Building a superpotential for a donor with a Gaussian central cell, one function at a time

In the continuum in three dimensions, H = −½∇² + V(r) in atomic units, with V(r) = −1/r − 2e^(−0.25r²). Bound the lowest level E with ℓ = 0 and with ℓ = 1 by factorizing H. Errors are relative to the binding energy.

Bounds are rounded outwards (lower ones down, upper ones up). Errors come from the printed numbers, unless stated otherwise.

For ℓ = 0 and any φ(r), let A = d/dr − 1/r + φ. On reduced radial functions H = ½A†A + L, where L = V + ½(φ′ + 2φ/r − φ²), so E ≥ inf L (Barta), as A†A ≥ 0. If the solution of Au = 0 has a finite norm and energy, it gives the upper bound ⟨L⟩. Maximizing inf L is a convex problem. Of 27 candidate terms, each step adds the one that does best and can be rounded and proved in interval arithmetic, with near ties going to the shorter formula. A few of the others, picked by rank, are compared with it, using unrounded and uncertified optima. The tables give each step's bounds, L at a few radii, and the time to round and prove the lower bound. Errors are measured from the middle of the node count's interval.

1. Alone, a constant leaves an error of 14%. Using 1/(2 + r) instead would make it 2.0 times as large, and using e^(−0.5r) instead would make it 2.3 times as large. With φ = 1.4, L = 0.4/r − 0.98 − 2e^(−0.25r²) ≥ −2.19, tightest at r ≈ 0.77. Here u = r exp(−1.4r).
2. Adding r/√(4 + r²) removes 78% of the error. That gain would be 87% as large with e^(−0.5r), 71% with r e^(−2r) and under 1% with 1/r. With φ = 1 + 0.99r/√(4 + r²), L = −0.5 + 1.485/√(4 + r²) − 0.99r/√(4 + r²) − 0.49005r²/(4 + r²) − 0.495r²/(4 + r²)^(3/2) − 2e^(−0.25r²) ≥ −1.984, tightest at r ≈ 0.87 and ∞. Here u = r exp(−r − 0.99√(4 + r²)).
3. Adding 1/(2 + r) removes 70% of the error. That gain would be 52% as large with e^(−0.5r), 26% with r/(0.25 + r²) and 20% with 1/r. With φ = −1.5 + 2.86r/√(4 + r²) + 5.08/(2 + r), L = −2.5/r − 1.125 + 4.29/√(4 + r²) + 4.29r/√(4 + r²) + 5.08/(r(2 + r)) + 7.62/(2 + r) − 4.0898r²/(4 + r²) − 14.5288r/((2 + r)√(4 + r²)) − 15.4432/(2 + r)² − 1.43r²/(4 + r²)^(3/2) − 2e^(−0.25r²) ≥ −1.943, tightest at r ≈ 0.29 and 1.2.
4. Adding r e^(−r²) removes 53% of the error. That gain would be 81% as large with r/√(1 + r²). With φ = 0.1 + 1.8r/√(4 + r²) + 1.81/(2 + r) − 0.092r e^(−r²), φ′ = 7.2/(4 + r²)^(3/2) − 1.81/(2 + r)² + 0.092(2r² − 1)e^(−r²) and L ≥ −1.9338, tightest at r ≈ 0.30, 1.2 and 9.5.

A validated node count gives −1.925483 < E < −1.925482.
step | lower | error | upper | error | L(0.1) | L(0.47) | L(0.89) | L(1.5) | L(3) | time
1 | −2.19 | 14% | −1.890 | 1.8% | 1.02 | −2.02 | −2.17 | −1.85 | −1.06 | 8 ms
2 | −1.984 | 3.0% | −1.9223 | 0.17% | −1.805 | −1.934 | −1.983 | −1.887 | −1.557 | 30 ms
3 | −1.943 | 0.91% | −1.92491 | 0.030% | −1.804 | −1.934 | −1.936 | −1.926 | −1.689 | 80 ms
4 | −1.9338 | 0.43% | −1.92524 | 0.013% | −1.9133 | −1.9317 | −1.9303 | −1.9266 | −1.770 | 0.1 s

Refitting without one term multiplies the final unrounded error by 1.0 (a constant), 15 (r/√(4 + r²)), 6.5 (1/(2 + r)) and 2.1 (r e^(−r²)). At step 4 the dual optimum (uncertified), the lowest-energy distribution that these terms can't rule out, puts probabilities 0.3491, 0.6374 and 0.0135 at r ≈ 0.381, 1.22 and 9.58. Its ⟨r⟩ ≈ 1.04 and ⟨V⟩ ≈ −2.99 compare with the true 0.962 and −3.00.

For ℓ = 1, L = V + ½(φ′ + 4φ/r − φ²).

1. Alone, a constant leaves an error of 28%. Using 1/(5 + r) instead would make it 1.5 times as large, and using e^(−0.2r) instead would make it 1.7 times as large. With φ = 1.3, L = 1.6/r − 0.845 − 2e^(−0.25r²) ≥ −0.929, tightest at r ≈ 1.4. Here u = r² exp(−1.3r).
2. Adding r e^(−0.04r²) removes 68% of the error. That gain would be 59% as large with r e^(−0.2r). With φ = 0.7 + 0.417r e^(−0.04r²), L = 0.4/r − 0.245 + 1.0425e^(−0.04r²) − 0.2919r e^(−0.04r²) − 0.01668r²e^(−0.04r²) − 0.0869445r²e^(−0.08r²) − 2e^(−0.25r²) ≥ −0.789, tightest at r ≈ 1.2 and 4.5. Here u = r² exp(5.2125e^(−0.04r²) − 0.7r).
3. Adding r/√(25 + r²) removes 71% of the error. That gain would be 99% as large with r e^(−0.25r²). With φ = 0.6 + 0.88r e^(−0.04r²) − 1.72r/√(25 + r²), L = 0.2/r − 0.18 + 2.2e^(−0.04r²) − 0.528r e^(−0.04r²) − 0.0352r²e^(−0.04r²) − 4.3/√(25 + r²) + 1.032r/√(25 + r²) − 0.3872r²e^(−0.08r²) + 1.5136r²e^(−0.04r²)/√(25 + r²) − 1.4792r²/(25 + r²) + 0.86r²/(25 + r²)^(3/2) − 2e^(−0.25r²) ≥ −0.743, tightest at r ≈ 1.3, 3.2 and 15.

A validated node count gives −0.724088 < E < −0.724087.
step | lower | error | upper | error | L(0.5) | L(1.1) | L(1.7) | L(2.5) | L(4) | time
1 | −0.929 | 28% | −0.702 | 3.1% | 0.476 | −0.868 | −0.875 | −0.624 | −0.482 | 8 ms
2 | −0.789 | 9.0% | −0.72327 | 0.11% | −0.462 | −0.787 | −0.736 | −0.671 | −0.775 | 30 ms
3 | −0.743 | 2.6% | u ∉ L² | – | −0.537 | −0.737 | −0.732 | −0.728 | −0.697 | 60 ms

At step 3 the dual optimum (uncertified), the lowest-energy distribution that these terms can't rule out, puts probabilities 0.6746, 0.3157 and 0.0097 at r ≈ 1.237, 3.247 and 14.58. Its ⟨r⟩ ≈ 2.00 and ⟨V⟩ ≈ −1.61 compare with the true 1.78 and −1.63.

These factorizations alone put the excitation energy between 1.182 and 1.211.